Stacking of close-packed layers, with J₁, J₂, J₃, J₄ and J₅

An infinite stack of close-packed layers has each layer in position A, B or C, unlike the one below. Let σᵢ = +1 if the step to layer i is A→B, B→C or C→A, and −1 otherwise. The energy is the sum over i of w = −J₁σᵢ₋₁σᵢ − J₂σᵢ₋₂σᵢ − J₃σᵢ₋₃σᵢ − J₄σᵢ₋₄σᵢ − J₅σᵢ₋₅σᵢ. Bound the least energy per layer, E₀, over all sequences, for (J₁, J₂, J₃, J₄, J₅) = (1, −3, 1, −2, 2), (−3, −9, 5, −1, 4) and (3, −1, −1, −2, −2).

Call a layer h if its two neighbours have the same position, and c otherwise. Then σ changes sign exactly at the h layers, so the letters fix every term. A sequence is a walk v → v′ on 16 states, the last four symbols, and w(x) is the cost of appending x. For any function u, u(v′) − u(v) telescopes, so E₀ ≥ min [w + u(v′) − u(v)] over all steps. Any cycle's mean cost is an upper bound, and the best u reaches the minimum mean cycle.

For (1, −3, 1, −2, 2), no step is cheaper than appending c to hhhh, so E₀ ≥ −1 − 3 − 1 − 2 − 2 = −9. Howard's policy iteration chooses one step p from each state, at first the cheapest. It keeps the best cycle, reroutes the states that miss it, and solves u(v) = w − (cycle mean) + u(v′) along p. The next round takes the steps of least w + u(v′). The table gives each round's p, after rerouting, and its u.

v | w(c) | w(h) | p₁ | u₁ | p₂ | u₂ | p₃ | u₃
cccc | 1 | −1 | h | 2 | h | 2 | h | 2
ccch | −3 | 3 | c | 0 | c | 0 | c | 0
cchc | 3 | −3 | h | 0 | h | 0 | h | 0
cchh | −5 | 5 | c | 2 | c | 2 | c | 2
chcc | 1 | −1 | h | −2 | h | −2 | h | −2
chch | −3 | 3 | c | 0 | c | 0 | c | 0
chhc | 3 | −3 | c | 4 | c | 4 | c | 4
chhh | −5 | 5 | c | 2 | c | −2 | c | −2
hccc | 5 | −5 | h | −2 | h | −2 | h | −2
hcch | −7 | 7 | c | −4 | c | −4 | c | −4
hchc | −1 | 1 | c | 0 | c | 0 | c | 0
hchh | −1 | 1 | c | 6 | c | 6 | h | 2
hhcc | −3 | 3 | c | −2 | c | −2 | c | −2
hhch | 1 | −1 | h | 8 | c | 4 | c | 4
hhhc | 7 | −7 | h | 4 | h | 0 | h | 0
hhhh | −9 | 9 | c | −2 | c | −6 | c | −6

Gaps are relative to the full range of the energy per layer, from the minimum to the maximum mean cycle, 12.
Round 1: repeating (hcchc) = 15R gives E₀ ≤ −3. The worst step, hhch → hchc, gives E₀ ≥ 1 − 8 = −7, a gap of 33%.
Round 2: repeating (hcchc) = 15R gives E₀ ≤ −3. The worst step, hchh → chhh, gives E₀ ≥ 1 − 2 − 6 = −7, a gap of 33%.
Round 3: repeating (hcchc) = 15R gives E₀ ≤ −3. Take u = u₃. Then no excess Δ = w + u(v′) − u(v) + 3 is negative:

v | u | Δ(c) | Δ(h)
cccc | 2 | 4 | 0
ccch | 0 | 0 | 8
cchc | 0 | 4 | 0
cchh | 2 | 0 | 4
chcc | −2 | 4 | 0
chch | 0 | 0 | 8
chhc | 4 | 0 | 0
chhh | −2 | 0 | 4
hccc | −2 | 12 | 0
hcch | −4 | 0 | 16
hchc | 0 | 0 | 4
hchh | 2 | 4 | 0
hhcc | −2 | 0 | 4
hhch | 4 | 0 | 0
hhhc | 0 | 8 | 0
hhhh | −6 | 0 | 12

Δ vanishes along chhh → hhhc → hhch → hchh → chhh, which repeats (chhh), the polytype 8H with layers ABCBCBAB, so E₀ = (J₁ − J₃ + 2J₄ − J₅)/2 = −3. The only other such cycle, (cchch) = 15R, shares no state with it, so there is no residual entropy. Now vary J₂ alone. As E₀ is concave, certificates at the crossings and limits (not shown) prove the whole table.

a ground state | E₀ | range
(ch) = 4H | 2 + J₂ | J₂ ≤ −8
(cchch) = 15R | (3J₂ − 6)/5 | −8 ≤ J₂ ≤ −3
(chhh) = 8H | −3 | −3 ≤ J₂ ≤ 1
(c) = 3C | −2 − J₂ | J₂ ≥ 1

For (−3, −9, 5, −1, 4), no step is cheaper than appending h to hhhc, so E₀ ≥ −3 − 9 − 5 − 1 − 4 = −22.

v | w(c) | w(h) | p₁ | u₁
cccc | 4 | −4 | h | 2
ccch | 2 | −2 | c | −2
cchc | 20 | −20 | h | −12
cchh | −14 | 14 | c | −4
chcc | 10 | −10 | h | −12
chch | −4 | 4 | c | 0
chhc | 14 | −14 | h | 2
chhh | −8 | 8 | c | −6
hccc | 12 | −12 | h | −6
hcch | −6 | 6 | c | −10
hchc | 12 | −12 | h | −4
hchh | −6 | 6 | c | 4
hhcc | 2 | −2 | h | −4
hhch | 4 | −4 | c | 8
hhhc | 22 | −22 | h | −6
hhhh | −16 | 16 | c | −14

Round 1: repeating (ch) = 4H gives E₀ ≤ −8. Take u = u₁. Then no excess Δ = w + u(v′) − u(v) + 8 is negative:

v | u | Δ(c) | Δ(h)
cccc | 2 | 12 | 0
ccch | −2 | 0 | 4
cchc | −12 | 28 | 0
cchh | −4 | 0 | 20
chcc | −12 | 24 | 0
chch | 0 | 0 | 16
chhc | 2 | 16 | 0
chhh | −6 | 0 | 8
hccc | −6 | 28 | 0
hcch | −10 | 0 | 20
hchc | −4 | 12 | 0
hchh | 4 | 0 | 4
hhcc | −4 | 8 | 0
hhch | 8 | 0 | 0
hhhc | −6 | 32 | 0
hhhh | −14 | 0 | 24

Δ vanishes along chch → hchc → chch, which repeats (ch), the polytype 4H with layers ABCB, so E₀ = J₂ − J₄ = −8. The only other such cycle, (chh) = 9R, shares no state with it, so there is no residual entropy. Now vary J₅ alone.

a ground state | E₀ | range
(chchh) = 10H | (5J₅ − 44)/5 | J₅ ≤ −4/5
(chh) = 9R | (J₅ − 28)/3 | −4/5 ≤ J₅ ≤ 4
(ch) = 4H | −8 | 4 ≤ J₅ ≤ 6
(chhh) = 8H | (−10 − J₅)/2 | 6 ≤ J₅ ≤ 34/5
(cchch) = 15R | (−8 − 5J₅)/5 | J₅ ≥ 34/5

For (3, −1, −1, −2, −2), no step is cheaper than appending c to ccch, so E₀ ≥ −3 − 1 − 1 − 2 − 2 = −9.

v | w(c) | w(h) | p₁ | u₁
cccc | 3 | −3 | h | 0
ccch | −9 | 9 | c | −2
cchc | −7 | 7 | c | 2
cchh | 1 | −1 | h | 12
chcc | −5 | 5 | c | 4
chch | −1 | 1 | c | 10
chhc | 1 | −1 | h | 10
chhh | −7 | 7 | c | 8
hccc | −1 | 1 | c | 4
hcch | −5 | 5 | c | 2
hchc | −3 | 3 | c | 6
hchh | −3 | 3 | c | 12
hhcc | −1 | 1 | c | 8
hhch | −5 | 5 | c | 6
hhhc | −3 | 3 | c | 10
hhhh | −3 | 3 | c | 12

Round 1: repeating (hcccc) = 10H gives E₀ ≤ −5. Take u = u₁. Then no excess Δ = w + u(v′) − u(v) + 5 is negative:

v | u | Δ(c) | Δ(h)
cccc | 0 | 8 | 0
ccch | −2 | 0 | 28
cchc | 2 | 0 | 20
cchh | 12 | 4 | 0
chcc | 4 | 0 | 8
chch | 10 | 0 | 8
chhc | 10 | 4 | 0
chhh | 8 | 0 | 16
hccc | 4 | 0 | 0
hcch | 2 | 0 | 20
hchc | 6 | 0 | 12
hchh | 12 | 0 | 4
hhcc | 8 | 0 | 0
hhch | 6 | 0 | 16
hhhc | 10 | 0 | 4
hhhh | 12 | 0 | 8

Δ vanishes along ccch → cchc → chcc → hccc → ccch, which repeats (ccch), the polytype 8H with layers ABCABACB, so E₀ = (J₃ + 2J₄ + J₅ − J₁)/2 = −5. Other cycles, such as (cccch) = 10H, have no excess either. In all, 6 steps on 5 states lie on such cycles. The largest eigenvalue of their adjacency matrix is the root 1.1673 of x⁵ − x − 1, whose logarithm, 0.155, is the residual entropy per layer. Now vary J₅ alone.

a ground state | E₀ | range
(cccch) = 10H | J₅ − 3 | J₅ ≤ −2
(ccch) = 8H | (J₅ − 8)/2 | −2 ≤ J₅ ≤ 6/5
(cch) = 6H | (−9 − J₅)/3 | 6/5 ≤ J₅ ≤ 12/5
(cchch) = 15R | (−7 − 5J₅)/5 | J₅ ≥ 12/5